Two bosons on a ring with two barriers

Two bosons (ħ = m = 1) move in the continuum on a ring of circumference 16, with −8 ≤ x ≤ 8, in the potential v(x) = χ[−1.25, −0.75] + χ[0.75, 1.25], where χ is 1 on its interval and 0 elsewhere. They have the softened dipolar repulsion w(r) = 0.5/(r² + 1)^(3/2) along the chord r = (16/π)|sin(πΔx/16)|. E is the lowest level without flux. What does a flux Φ of half a quantum do?

Bounds, including those on w and one-particle levels, are rounded outwards (lower ones down, upper ones up). Tabulated gaps come from the printed numbers.

The lowest one-particle levels are:
Φ | orbital | free wavenumber | energy to first order in v | certified at least
0 | 1 | 0 | 0 + 0.0625 | 0.0195
0 | 2, 3 | ±(1/8)π | 0.0771 + 0.0625 ± 0.0439 | 0.0882, 0.1657
0 | 4, 5 | ±(1/4)π | 0.3084 + 0.0625 ± 0 | 0.3504, 0.3985
½ | 1, 2 | ±(1/16)π | 0.0193 + 0.0625 ± 0.0576 | 0.0221, 0.0767
Dropping w gives E ≥ 2 × 0.0195 = 0.0390, and w ≥ w(16/π) ≥ 0.003 raises that to 0.0420.

A preliminary trial state gives E ≤ 0.1. Bazley's inequality w ≥ P[P(w + c)⁻¹P]⁻¹P − c holds for any projection P and shift c > 0. If P keeps the orbital products with energy under the cutoff 0.1 + c, all others stay at or above 0.1, and a finite matrix gives the bound. For the orbitals (1,1) alone, ⟨w⟩ ≈ 0.091 would become 1/12.122 − 0.05 ≈ 0.032 at c = 0.05. The cutoff 0.15 keeps (1,1) and (1,2), where 1/(w + 0.05) ≈ [[12.122, 0], [0, 9.979]]. From unrounded entries and orbital energies, H becomes [[0.0717, 0], [0, 0.1581]], which gives 0.071. The best trial state's main configurations in the first eight orbitals have these uncertified weights.
orbitals | energy | in that matrix's lowest state | in the best trial state
(1,1) | 2 × 0.0195 = 0.0390 | 1.0000 | 0.8505
(2,2) | 2 × 0.0882 = 0.1764 | left out | 0.0929
(1,3) | 0.0195 + 0.1657 = 0.1852 | left out | 0.0438
(3,3) | 2 × 0.1657 = 0.3314 | left out | 0.0081
(2,4) | 0.0882 + 0.3504 = 0.4386 | left out | 0.0019
(4,4) | 2 × 0.3504 = 0.7008 | left out | 0.0010
(3,5) | 0.1657 + 0.3985 = 0.5642 | left out | 0.0008
all others | – | under 0.0005 | 0.0010

Rayleigh–Ritz gives upper bounds, and gaps are relative to w's effect, 0.0526.
c | cutoff | states | lower | upper | gap | time
0.05 | 0.15 | 2 | 0.071 | 0.131 | 114% | 30 ms
0.3 | 0.4 | 7 | 0.0882 | 0.0947 | 12% | 30 ms
1 | 1.1 | 22 | 0.0910 | 0.0923 | 2.5% | 30 ms
3 | 3.1 | 65 | 0.09150 | 0.09163 | 0.25% | 40 ms
10 | 10.1 | 213 | 0.0915445 | 0.0915537 | 0.017% | 90 ms
At the fixed cutoff 3.1, c = 0.15 gives 0.090553, c = 1.5 gives 0.091415, c = 3 gives 0.091509 and c = 3.3 gives only the omitted states' 3.1 − 3.3 = −0.2. Altogether 0.0915445 ≤ E ≤ 0.0915537. Even without w, the enclosures of the orbital energies would leave a gap of 3.8×10⁻⁶.

The same method encloses the other state.
state | bound without w | main orbitals and weight | lower | upper | minus E
lowest level at Φ = ½ | 0.0442 | (1,1), 82% | 0.1001260 | 0.1001321 | [0.0085723, 0.0085876]
The flux raises the ground state by between 0.0085723 and 0.0085876.

Other repulsions give:
w | ground state at Φ = 0 | at Φ = ½ | shift
0.05/(r² + 1)^(3/2) | [0.04776, 0.04777] | [0.05341, 0.05342] | [0.00564, 0.00566]
0.125/(r² + 1)^(3/2) | [0.05880, 0.05882] | [0.06526, 0.06527] | [0.00644, 0.00647]
0.25/(r² + 1)^(3/2) | [0.07310, 0.07311] | [0.08061, 0.08062] | [0.00750, 0.00752]
0.75/(r² + 1)^(3/2) | [0.10289, 0.10291] | [0.11183, 0.11184] | [0.00892, 0.00895]